The Neumann gap of a nonomino

· A B ·
C D E ·
F G H I

With ∂ψ/∂n = 0 on the boundary of these 9 unit squares, the continuum −∇² has λ₁ = 0. Bound λ₂. Where does the comparison with a graph lose?

Bounds are rounded outwards (lower ones down, upper ones up). Widths come from the printed bounds.

Let m be the mean of ψ on a square. Over adjacent pairs, Σ(m − m′)² ≤ ∫|∇ψ|², and the variance within the squares is at most ∫|∇ψ|²/π². Adding the variances between and within them gives 1/λ₂ ≤ 1/a + 1/π², where a is the gap of the squares' graph Laplacian.

Dropping BE, FG and GH leaves a tree. Join every pair of squares by its path. By Cauchy–Schwarz, 9/a is at most the largest total length of the paths through one link.

link | smaller side | sizes | each side's summed distances to it | total length
DE | EHI | 3, 6 | 3, 7 | 3×6 + 6×3 + 3×7 = 57
EH | HI | 2, 7 | 1, 13 | 2×7 + 7×1 + 2×13 = 47
AD | AB | 2, 7 | 1, 10 | 2×7 + 7×1 + 2×10 = 41
CD | CF | 2, 7 | 1, 10 | 2×7 + 7×1 + 2×10 = 41
HI | I | 1, 8 | 0, 20 | 8 + 20 = 28
AB | B | 1, 8 | 0, 17 | 8 + 17 = 25
CF | F | 1, 8 | 0, 17 | 8 + 17 = 25
DG | G | 1, 8 | 0, 12 | 8 + 12 = 20

So a ≥ 3/19 and λ₂ ≥ 0.155. The full Laplacian has the diagonal (2, 2, 2, 4, 3, 2, 3, 3, 1). With 0.602 taken off it, the pivots are 1.40, 0.683, 1.40, 1.22, −2.51, 0.839, 1.98, 2.52, 0.00052. Only E's is negative, so a > 0.602 and λ₂ ≥ 0.567. From above, try a bilinear ψ with these corner values:

  ·  −6  −5  −3   ·
−11  −7  −2   0   ·
−11  −7   2  13  24
−11  −7   4  18  23

Summed from A to I, ∫|∇ψ|² = (76 + 78 + 96 + 334 + 768 + 96 + 610 + 1020 + 444)/6 = 587, ∫ψ² = (934 + 264 + 2964 + 604 + 744 + 2964 + 448 + 3588 + 13902)/36 = 2201/3 and ∫ψ = 1. Without its mean, ψ gives λ₂ ≤ 0.801. On triangles of diameter h, Crouzeix–Raviart elements with Liu's correction, and conforming linear ones, give these lower and upper bounds:

h | edges | lower | upper | width/upper | time
1 | 61 | 0.647 | 0.796 | 19% | 8 ms
1/2 | 230 | 0.691 | 0.744 | 7.1% | 20 ms
1/4 | 892 | 0.707 | 0.727 | 2.8% | 30 ms
1/8 | 3512 | 0.7132 | 0.7203 | 0.99% | 0.2 s (also bounding λ₃ to λ₆)

Test each step on an accurate normalized trial state, of energy 0.7167 (uncertified). Its Σ(m − m′)² is 0.582, which is 81% of that energy. Its means carry 94.5% of the norm, and their Rayleigh quotient on the graph is 0.616, against a ≈ 0.602. The largest jumps in m are 0.41 at HI, 0.39 at GH, 0.26 at EH and 0.24 at FG.